Testing the largest local energy for a quadratic-plus-quartic potential in three dimensions

(a) A particle in three dimensions has H = −∇² + V with V = r⁴/2 + r²/2 (ħ²/2m = 1). E₀ is its lowest energy. The ground state has no node, so work among radial states. Here ∇²ψ = ψ″ + 2ψ′/r, with weight r². Let φ > 0 have −φ′/φ = W, where W = 3r² + r/2. Prove or refute the claim E₀ ≤ sup Hφ/φ.
(b) As in (a), with V = 2r⁴ + r²/2 and W = 4r² + 3r/2.
(c) As in (a), with V = 4r⁴ + r²/2 and W = 3r² + r.

Bounds are rounded outwards (lower ones down, upper ones up). Gaps and percentages come from the rounded numbers as printed.

(a) The local energy is U = Hφ/φ = V + div W − W², where div W = W′ + 2W/r. Here
  div W = 12r + 3/2 and W² = 9r⁴ + 3r³ + r²/4
  U = −17r⁴/2 − 3r³ + r²/4 + 12r + 3/2
  85/12 − U = 17r⁴/2 + 3r³ − r²/4 − 12r + 67/12 = (17/2)(r² + 3r/17 − 1/2)² + (543/68)(r − 119/181)² + 29/4344 ≥ 0
so sup U ≤ 85/12 < 7.084. As φ = e^(−r³ − r²/4) decays, its energy is an average of U, and the claim is true.

The other half of Barta's inequality, E₀ ≥ inf U, holds for any other W too, and needs no decay. With W = kr² + br + a, U = (1/2 − k²)r⁴ − 2bkr³ + (−2ak − b² + 1/2)r² + (4k − 2ab)r + 3b − a² + 2a/r, and inf U is largest near a = 0.120, b = 0.807 and k = 0.430. For W = 2r²/5 + 17r/20 + 1/10,
  div W = 8r/5 + 51/20 + 1/(5r) and W² = 4r⁴/25 + 17r³/25 + 321r²/400 + 17r/100 + 1/100
  U = 17r⁴/50 − 17r³/25 − 121r²/400 + 143r/100 + 127/50 + 1/(5r)
  r(U − 1757/500) = 17r⁵/50 − 17r⁴/25 − 121r³/400 + 143r²/100 − 487r/500 + 1/5 = (r − 1/2)²[(r − 5/4)²(17r/50 + 3911/8000) + (169/8000)(r − 45/52)²] + (1/128)(r − 199/250)² + 2/15625 ≥ 0
so E₀ ≥ 1757/500 = 3.514.

Upper bound. The state ψ = e^(−ar²/2) has ⟨rⁿ⁺²⟩/⟨rⁿ⟩ = (n + 3)/(2a), and kinetic energy 3a/2. So ⟨H⟩ = 3a/2 + 15/(8a²) + 3/(4a), which has a minimum near a = 1.48, and a = 3/2 gives E₀ ≤ 9/4 + 5/6 + 1/2 = 43/12 < 3.584.

So 3.514 ≤ E₀ ≤ 3.584, a gap of 2.0% of the zero-point energy. Numerically (uncertified) E₀ ≈ 3.5571. On the same scale the lower bound misses it by 1.2%, and the upper bounds 7.084 and 3.584 by 99% and 0.76%.

(b) Here
  div W = 16r + 9/2 and W² = 16r⁴ + 12r³ + 9r²/4
  U = −14r⁴ − 12r³ − 7r²/4 + 16r + 9/2
  39/4 − U = 14r⁴ + 12r³ + 7r²/4 − 16r + 21/4 = (r − 1/2)²(14r² + 26r + 12) + (49/4)(r − 3/7)² ≥ 0
so sup U ≤ 39/4 = 9.75. As φ = e^(−4r³/3 − 3r²/4) decays, its energy is an average of U, and the claim is true.

With W = br² + ar, U = (2 − b²)r⁴ − 2abr³ + (1/2 − a²)r² + 4br + 3a, and inf U is largest near a = 1.62 and b = 0.471. For W = 9r²/20 + 33r/20,
  div W = 9r/5 + 99/20 and W² = 81r⁴/400 + 297r³/200 + 1089r²/400
  U = 719r⁴/400 − 297r³/200 − 889r²/400 + 9r/5 + 99/20
  U − 24/5 = (r − 1)²(719r²/400 + 21r/10 + 3/20) + r³/100 + 3r²/100 ≥ 0
so E₀ ≥ 24/5 = 4.8.

Upper bound. The state ψ = e^(−ar²/2) has ⟨rⁿ⁺²⟩/⟨rⁿ⟩ = (n + 3)/(2a), and kinetic energy 3a/2. So ⟨H⟩ = 3a/2 + 15/(2a²) + 3/(4a), which has a minimum near a = 2.23, and a = 2 gives E₀ ≤ 3 + 15/8 + 3/8 = 21/4 = 5.25.

So 4.80 ≤ E₀ ≤ 5.25, a gap of 8.8% of the zero-point energy. Numerically (uncertified) E₀ ≈ 5.138. On the same scale the lower bound misses it by 6.6%, and the upper bounds 9.75 and 5.25 by 90% and 2.2%.

(c) Here
  div W = 12r + 3 and W² = 9r⁴ + 6r³ + r²
  U = −5r⁴ − 6r³ − r²/2 + 12r + 3
  65/8 − U = 5r⁴ + 6r³ + r²/2 − 12r + 41/8 = (r − 3/5)²(5r² + 12r + 111/10) + 2(r − 3/4)² + 1/250 ≥ 0
so sup U ≤ 65/8 = 8.125. As φ = e^(−r³ − r²/2) decays, its energy is an average of U, and the claim is true.

With W = kr² + br + a, U = (4 − k²)r⁴ − 2bkr³ + (−2ak − b² + 1/2)r² + (4k − 2ab)r + 3b − a² + 2a/r, and inf U is largest near a = 0.197, b = 1.25 and k = 1.34. For W = 34r²/25 + 61r/50 + 21/100,
  div W = 136r/25 + 183/50 + 21/(50r) and W² = 1156r⁴/625 + 2074r³/625 + 5149r²/2500 + 1281r/2500 + 441/10000
  U = 1344r⁴/625 − 2074r³/625 − 3899r²/2500 + 12319r/2500 + 36159/10000 + 21/(50r)
  r(U − 311/50) = 1344r⁵/625 − 2074r⁴/625 − 3899r³/2500 + 12319r²/2500 − 26041r/10000 + 21/50 = (r − 1)²[(1344/625)r(r − 1/3)² + (2413/1000)(r − 5/12)² + 39r/5000 + 31/28800] + 3r⁴/1000 + 129r³/10000 ≥ 0
so E₀ ≥ 311/50 = 6.22.

Upper bound. The state ψ = e^(−ar²/2) has ⟨rⁿ⁺²⟩/⟨rⁿ⟩ = (n + 3)/(2a), and kinetic energy 3a/2. So ⟨H⟩ = 3a/2 + 15/a² + 3/(4a), which has a minimum near a = 2.78, and a = 3 gives E₀ ≤ 9/2 + 5/3 + 1/4 = 77/12 < 6.417.

So 6.220 ≤ E₀ ≤ 6.417, a gap of 3.1% of the zero-point energy. Numerically (uncertified) E₀ ≈ 6.3121. On the same scale the lower bound misses it by 1.5%, and the upper bounds 8.125 and 6.417 by 29% and 1.7%.